Order of two Bloch levels at M in a hexagonal lattice with plane group p31m

A particle in the infinite continuum has H = −∇² + V, with

V = −0.4 C₁ + 0.2 C₂ + 0.2 C₃
C₁ = cos x + cos y + cos(x − y)
C₂ = sin(2x − y) − sin(x − 2y) − sin(x + y)
C₃ = cos 3x + cos 3y + cos(3x − 3y)

The coordinates are the phases bᵢ·r of the cell's reciprocal basis, so ∇² = ∂x² + ∂x∂y + ∂y², with energies in units of ħ²b₁²/2m. Reciprocal vectors G = (h, j) have integer entries, and |G|² = h² + hj + j².

At Bloch vector k = (1/2, 0), sector A is even under (x, y) → (−x, −x + y). Sector B is odd under (−x, −x + y). Bound their lowest levels, E_A and E_B, and Δ = E_B − E_A.

Bounds are rounded outwards (lower ones down, upper ones up), and each term in a sum's upper bound is rounded up. Percentages and bounds on Δ come from the printed numbers.

Term by term V ≥ −(0.4×3 + 0.2×3 + 0.2×3) = −2.4, and subdividing the cell proves V ≥ v = −1.19.

Sector A has symmetrized waves of kinetic energy 0.25, 0.75, 0.75, …, of which eleven are needed.

function | kinetic energy t | mean square
f₁ = cos(x/2) | 0.25 | 1/2
f₂ = cos(x/2 − y) | 0.75 | 1/2
f₃ = cos(3x/2 − y) + cos(x/2 + y) | 1.75 | 1
f₄ = sin(3x/2 − y) − sin(x/2 + y) | 1.75 | 1
f₅ = cos(3x/2) | 2.25 | 1/2
f₆ = sin(3x/2 − 2y) + sin(x/2 − 2y) | 3.25 | 1
f₇ = sin(5x/2 − y) − sin(3x/2 + y) | 4.75 | 1
f₈ = cos(5x/2) | 6.25 | 1/2
f₉ = cos(5x/2 − 3y) + cos(x/2 − 3y) | 7.75 | 1
f₁₀ = cos(7x/2 − 3y) + cos(x/2 + 3y) | 10.75 | 1
f₁₁ = cos(7x/2) | 12.25 | 1/2

C₁f₁ = (1/2) f₁ + f₂ + (1/2) f₃ + (1/2) f₅
C₂f₁ = (1/2) f₄ − (1/2) f₆ + (1/2) f₇
C₃f₁ = (1/2) f₈ + (1/2) f₉ + (1/2) f₁₀ + (1/2) f₁₁
Vf₁ = −0.2 f₁ − 0.4 f₂ − 0.2 f₃ + 0.1 f₄ − 0.2 f₅ − 0.1 f₆ + 0.1 f₇ + 0.1 f₈ + 0.1 f₉ + 0.1 f₁₀ + 0.1 f₁₁

So f₁ has energy θ = 0.25 − 0.2 = 0.05, and squared couplings (after normalization) w₂ = 0.4² = 0.16, w₃ = 0.2²×2 = 0.08, w₄ = 0.1²×2 = 0.02, w₅ = 0.2² = 0.04, w₆ = 0.1²×2 = 0.02, w₇ = 0.1²×2 = 0.02, w₈ = 0.1² = 0.01, w₉ = 0.1²×2 = 0.02, w₁₀ = 0.1²×2 = 0.02 and w₁₁ = 0.1² = 0.01. Orthogonal to f₁, H ≥ t + v ≥ 0.75 − 1.19 = −0.44. By the Schur complement, any E below −0.44 with Σ w/(t + v − E) ≤ θ − E is a lower bound. At E = −0.7 the sum is 0.16/0.26 + 0.1/1.26 + 0.04/1.76 + 0.02/2.76 + 0.02/4.26 + 0.01/5.76 + 0.02/7.26 + 0.02/10.26 + 0.01/11.76 ≤ 0.616 + 0.080 + 0.023 + 0.008 + 0.005 + 0.002 + 0.003 + 0.002 + 0.001 = 0.740, and θ − E = 0.75, so E_A ≥ −0.7. Temple's inequality gives nothing from f₁, since −0.44, the bound on the sector's second level, doesn't exceed θ. V averages 0 in f₂, so f₁ + u f₂ has energy (0.05 − 0.8 u + 0.75 u²)/(1 + u²), and u = 0.45 gives E_A ≤ −0.13.

Sector B starts at t = 0.25, 1.75, 1.75, …, of which ten are needed.

function | t | mean square
g₁ = sin(x/2) | 0.25 | 1/2
g₂ = cos(3x/2 − y) − cos(x/2 + y) | 1.75 | 1
g₃ = sin(3x/2 − y) + sin(x/2 + y) | 1.75 | 1
g₄ = sin(3x/2) | 2.25 | 1/2
g₅ = cos(3x/2 − 2y) − cos(x/2 − 2y) | 3.25 | 1
g₆ = cos(5x/2 − y) − cos(3x/2 + y) | 4.75 | 1
g₇ = sin(5x/2) | 6.25 | 1/2
g₈ = sin(5x/2 − 3y) − sin(x/2 − 3y) | 7.75 | 1
g₉ = sin(7x/2 − 3y) + sin(x/2 + 3y) | 10.75 | 1
g₁₀ = sin(7x/2) | 12.25 | 1/2

C₁g₁ = −(1/2) g₁ + (1/2) g₃ + (1/2) g₄
C₂g₁ = (1/2) g₂ + (1/2) g₅ − (1/2) g₆
C₃g₁ = −(1/2) g₇ − (1/2) g₈ + (1/2) g₉ + (1/2) g₁₀
Vg₁ = 0.2 g₁ + 0.1 g₂ − 0.2 g₃ − 0.2 g₄ + 0.1 g₅ − 0.1 g₆ − 0.1 g₇ − 0.1 g₈ + 0.1 g₉ + 0.1 g₁₀

Here θ = 0.25 + 0.2 = 0.45, and w₂ = 0.1²×2 = 0.02, w₃ = 0.2²×2 = 0.08, w₄ = 0.2² = 0.04, w₅ = 0.1²×2 = 0.02, w₆ = 0.1²×2 = 0.02, w₇ = 0.1² = 0.01, w₈ = 0.1²×2 = 0.02, w₉ = 0.1²×2 = 0.02 and w₁₀ = 0.1² = 0.01. E must stay below 1.75 − 1.19 = 0.56. At E = 0.13 the sum is 0.1/0.43 + 0.04/0.93 + 0.02/1.93 + 0.02/3.43 + 0.01/4.93 + 0.02/6.43 + 0.02/9.43 + 0.01/10.93 ≤ 0.233 + 0.044 + 0.011 + 0.006 + 0.003 + 0.004 + 0.003 + 0.001 = 0.305, and θ − E = 0.32, so E_B ≥ 0.13. Temple's inequality, with variance Σw = 0.24, gives 0.45 − 0.24/0.11 ≥ −1.74. V averages 0 in g₃, so g₁ + u g₃ has energy (0.45 − 0.8 u + 3.5 u²)/(1 + 2 u²), and u = 0.15 gives E_B ≤ 0.40.

So far 0.26 ≤ Δ ≤ 1.1, which already puts A lower. Now let P project on a sector's n functions of least kinetic energy, listed above or not. Ritz's upper bound ignores the rest. Schur's lower bound keeps the couplings to them, but lowers V to −1.19 among them. Aronszajn's lowers W = V + 1.19 ≥ 0 to WP(PWP)⁻¹PW, and also bounds the second level, which Temple's inequality needs.

sector | n | Ritz (upper) | Schur | Aronszajn | Temple | (upper − best lower)/splitting | time
A | 1 | 0.05 | −0.70 | −0.56 | no bound | 109% | 3 ms
A | 3 | −0.13 | −0.36 | −0.31 | −0.75 | 32% | 3 ms
A | 8 | −0.238 | −0.250 | −0.250 | −0.328 | 2.1% | 3 ms
A | 19 | −0.2450 | −0.2482 | −0.2481 | −0.2852 | 0.55% | 4 ms
A | 45 | −0.2478888 | −0.2478907 | −0.2478907 | −0.2479473 | 0.00034% | 7 ms
B | 1 | 0.45 | 0.14 | 0.18 | −1.74 | 48% | 3 ms
B | 3 | 0.373 | 0.257 | 0.275 | 0.164 | 17% | 3 ms
B | 8 | 0.3221 | 0.3123 | 0.3128 | 0.2716 | 1.7% | 3 ms
B | 19 | 0.31503 | 0.31409 | 0.31410 | 0.30650 | 0.17% | 4 ms
B | 43 | 0.3141708 | 0.3141692 | 0.3141692 | 0.3141391 | 0.00028% | 7 ms

Hence 0.5620580 ≤ Δ ≤ 0.5620615, and A is lower. Among all the levels at this k (uncertified), E_A is band 1 and E_B is band 2.

First-order perturbation theory gives Δ = 0.4. Second order gives 0.05 − 0.16/0.5 − 0.1/1.5 − 0.04/2 − 0.02/3 − 0.02/4.5 − 0.01/6 − 0.02/7.5 − 0.02/10.5 − 0.01/12 ≈ −0.375 for A, which is provably too low, by about 23% of |Δ|. For B it gives 0.45 − 0.1/1.5 − 0.04/2 − 0.02/3 − 0.02/4.5 − 0.01/6 − 0.02/7.5 − 0.02/10.5 − 0.01/12 ≈ 0.345, which is provably too high, by about 5.5% of |Δ|.

Against E_B ≈ 0.31417, at n = 8 the Ritz value, 0.32209, is 0.00792 too high and the Schur bound, 0.31231, is 0.00186 too low. The omitted part of the state has mean kinetic energy 7.4 and mean potential 0.2 (uncertified), where the bound assumes −1.19. Giving every omitted function the least of their kinetic energies, 5.25, makes the Schur bound 0.30509, which multiplies its error by 4.9. Using the floor −2.4 instead makes the Schur bound 0.30957, which multiplies its error by 2.5.